Blume–Capel model on the stacked kagome lattice, with J₁, J₁′ and D

The infinite stacked kagome lattice consists of the integer points (x, y, z) with x and y not both even, with metric R² = x² + xy + y² + z². Each site has a spin S = 0 or ±1, and H = Σ J SᵢSⱼ + Σ D Sᵢ², counting each pair once, with couplings labelled by symmetry class.

class | R² | example | pairs per site
1 | 1 | (1,0,0) to (0,1,0), Δz = 0 | 2
1′ | 1 | (1,0,0) to (1,0,1), Δz = ±1 | 1

Bound the ground-state energy per site, E₀, for (J₁, J₁′, D) = (3, 1, 2), (2, 2, 1) and (3, −2, 1).

With spatial averages Q = ⟨S²⟩ and C = ⟨SᵢSⱼ⟩, the energy per site is E = 2J₁C₁ + J₁′C₁′ + DQ. An inequality that holds in every state of a small cluster can be averaged over all the cluster's symmetry images. That makes it a linear constraint on these moments in any configuration, periodic or not. Below, a, b, c, … are the values on a cluster's sites, in order, and brackets give the classes of their pairs. Each step adds a constraint that the last optimum violates, and minimizes E again. The steps were picked from a wider search, with the final certificate known.

For (3, 1, 2), E = 2Q + 6C₁ + C₁′. Term by term, E ≥ −7 at the moments (Q, C₁, C₁′) = (0, −1, −1).
On the pair a (1,0,0), b (0,1,0) [in class 1], a² + b² + 2ab ≥ 0 in all 3² states, so L₁ = Q + C₁ ≥ 0. It was −1 at the last optimum; now linear programming gives E ≥ −5 at (1, −1, −1).
On the equilateral triangle a (1,0,0), b (0,1,0), c (1,1,0) [all pairs in class 1], a² + b² + c² + 2ab + 2ac + 2bc ≥ 0 in all 3³ states, so L₂ = Q + 2C₁ ≥ 0. It was −1; now E ≥ −2 at (1, −1/2, −1).
On the sites of L₂, ab + ac + bc ≥ −1 in all 3³ states, so L₃ = 1 + 3C₁ ≥ 0. It was −1/2; now E ≥ −5/3 at (2/3, −1/3, −1).
On (1,0,0), (1,0,1) [in class 1′], a² + b² + 2ab ≥ 0 in all 3² states, so L₄ = Q + C₁′ ≥ 0. It was −1/3; now E ≥ −4/3 at (2/3, −1/3, −2/3).
The certificate is E + 4/3 = L₂ + (4/3)L₃ + L₄, in which no term is negative. From above, a search of periodic cells suggests S = −1 at (1,0,0), (1,1,1); S = +1 at (1,1,0), (1,0,1); otherwise S = 0, with periods (2,0,0), (0,2,0), (0,0,2) (6-site cell). Per cell SᵢSⱼ sums to −4 over 12 and −4 over 6 pairs, which matches the optimum, so E₀ = −4/3.
Relative to the ordering energy (a uniformly random configuration’s energy minus this one’s), 4/3 + 4/3 = 8/3, the gap went 213%, 138%, 25%, 13%, 0, and dropping one constraint reopens it to 13% (L₂), 25% (L₃) or 13% (L₄). For general couplings the multipliers are D − J₁′ on L₂, (2J₁ + 2J₁′ − 2D)/3 on L₃ and J₁′ on L₄. Varying J₁′ alone, the proof holds for 0 ≤ J₁′ ≤ 2. Below 0 the structure is beaten by S = −1 at (1,0,0); S = +1 at (1,1,0); otherwise S = 0, with periods (0,0,1), (2,0,0), (0,2,0) (3-site cell), with moments (2/3, −1/3, 2/3). Above 2 it is beaten by S = −1 where y + z ≡ 0 mod 2; otherwise S = +1 (6-site cell), with moments (1, −1/3, −1).

For (2, 2, 1), E = Q + 4C₁ + 2C₁′. With L₁ to L₄, E ≥ −7/3 at (1, −1/3, −1).
The certificate is E + 7/3 = (4/3)L₃ + L₄ + (1 + C₁′). Take S = −1 where y + z ≡ 0 mod 2; otherwise S = +1 (6-site cell). Per cell SᵢSⱼ sums to −4 over 12 and −6 over 6 pairs, which matches the optimum, so E₀ = −7/3.
Relative to the ordering energy, 2/3 + 7/3 = 3, dropping one constraint reopens the gap to 22% (L₃) or 11% (L₄). As Q = 1 + L₄ − (1 + C₁′), and Q ≤ 1 always, any configuration within ε of E₀ has 1 − ε ≤ Q ≤ 1.

For (3, −2, 1), E = Q + 6C₁ − 2C₁′. With L₁ to L₄, E ≥ −10/3 at (2/3, −1/3, 1).
On the sites of L₄, the integer N = a−b has ⟨N⟩ = 0 and ⟨N²⟩ = 2Q − 2C₁′, so N(N−1) ≥ 0 gives L₅ = Q − C₁′ ≥ 0. It was −1/3; now E ≥ −3 at (1, −1/3, 1).
The certificate is E + 3 = 2L₃ + L₅ + (1 − C₁′). Take S = +1 where x + y ≡ 0 mod 2; otherwise S = −1 (3-site cell). Per cell SᵢSⱼ sums to −2 over 6 and 3 over 3 pairs, which matches the optimum, so E₀ = −3.
Relative to the ordering energy, 2/3 + 3 = 11/3, the gap went 9.1%, 0, and dropping one constraint reopens it to 27% (L₃) or 9.1% (L₅). For general couplings the multipliers are 2J₁/3 on L₃, D on L₅ and −J₁′ − D on (1 − C₁′). Varying D alone, the proof holds for 0 ≤ D ≤ 2. Above 2 the structure is beaten by S = −1 at (1,0,0); S = +1 at (1,1,0); otherwise S = 0, with periods (0,0,1), (2,0,0), (0,2,0) (3-site cell), with moments (2/3, −1/3, 2/3).

The searches whose results were kept took 0.3 s.